Two electrons in a box with two barriers, in one dimension

Two electrons (ħ = m = 1) move in the continuum between hard walls at x = ±4, in the potential v(x) = 2χ[−1.75, −1.25] + χ[1, 2], where χ is 1 on its interval and 0 elsewhere. They have the softened Coulomb repulsion w(r) = 2/√(r² + 0.25). E is the lowest singlet, and E′ the lowest triplet.

Bounds, including those on w, one-electron levels and Onsager's cost, are rounded outwards (lower ones down, upper ones up). Tabulated gaps come from the printed numbers.

The lowest one-electron levels are:
orbital | free wavenumber | energy to first order in v | certified at least
1 | (1/8)π | 0.077 + 0.344 | 0.331
2 | (1/4)π | 0.308 + 0.416 | 0.597
3 | (3/8)π | 0.694 + 0.051 | 0.741
4 | (1/2)π | 1.234 + 0.250 | 1.530
5 | (5/8)π | 1.928 + 0.402 | 2.341
Dropping w gives E ≥ 2 × 0.331 = 0.662, and w ≥ w(8) ≥ 0.249 raises that to 0.911.

Onsager: w is positive definite, so the two electrons with countercharges 0.4 and 0.4 at −2.5 and 2.5 have energy ≥ 0, self-terms included. In place of their repulsion, v gains 0.4w(|x + 2.5|) + 0.4w(|x − 2.5|), at a cost of ½(2 + 0.4² + 0.4²)w(0) + 0.16w(5) ≤ 4.704. The new levels give E ≥ 2 × 1.063 − 4.704 = −2.578, worse than dropping w.

A preliminary trial state gives E ≤ 1.54. Bazley's inequality w ≥ P[P(w + c)⁻¹P]⁻¹P − c holds for any projection P and shift c > 0. If P keeps the orbital products with energy under the cutoff 1.54 + c, all others stay at or above 1.54, and a finite matrix gives the bound. For the orbitals (1,1) alone, ⟨w⟩ ≈ 1.919 would become 1/0.5127 − 0.5 ≈ 1.450 at c = 0.5. The cutoff 2.04 keeps seven singlets and gives 1.535. The best trial state's main configurations in the first eight orbitals have these uncertified weights.
orbitals | energy | in that matrix's lowest state | in the best trial state
(1,3) | 0.331 + 0.741 = 1.072 | 0.3676 | 0.3643
(2,2) | 2 × 0.597 = 1.194 | 0.3550 | 0.3568
(1,1) | 2 × 0.331 = 0.662 | 0.2476 | 0.2470
(3,3) | 2 × 0.741 = 1.482 | 0.0270 | 0.0278
(2,3) | 0.597 + 0.741 = 1.338 | 0.0027 | 0.0028
(1,5) | 0.331 + 2.341 = 2.672 | left out | 0.0011
all others | – | 0.0001 | 0.0002

Rayleigh–Ritz gives upper bounds, and gaps are relative to w's effect, 0.875.
c | cutoff | states | lower | upper | gap | time
0.5 | 2.04 | 7 | 1.5358 | 1.5398 | 0.46% | 40 ms
3 | 4.54 | 19 | 1.537163 | 1.537247 | 0.0096% | 40 ms
10 | 11.54 | 53 | 1.537171 | 1.537234 | 0.0072% | 40 ms
30 | 31.54 | 155 | 1.537171 | 1.537233 | 0.0071% | 80 ms
At the fixed cutoff 11.54, c = 0.5 gives 1.537160, c = 5 gives 1.537169, c = 10 gives 1.537171 and c = 11 gives only the omitted states' 11.54 − 11 = 0.54. Altogether 1.537171 ≤ E ≤ 1.537233. Even without w, the enclosures of the orbital energies would leave a gap of 6.6×10⁻⁵.

The same method encloses the other state.
state | bound without w | main orbitals and weight | lower | upper | minus E
lowest triplet | 0.928 | (1,2), 73% | 1.539628 | 1.539690 | [0.002395, 0.002519]

Other repulsions give:
w | E | E′ − E
0.2/√(r² + 0.25) | [0.83687, 0.83695] | [0.16622, 0.16638]
0.5/√(r² + 0.25) | [1.03295, 1.03303] | [0.07563, 0.07578]
1/√(r² + 0.25) | [1.24656, 1.24663] | [0.02127, 0.02141]
3/√(r² + 0.25) | [1.77500, 1.77506] | [0.00034, 0.00047]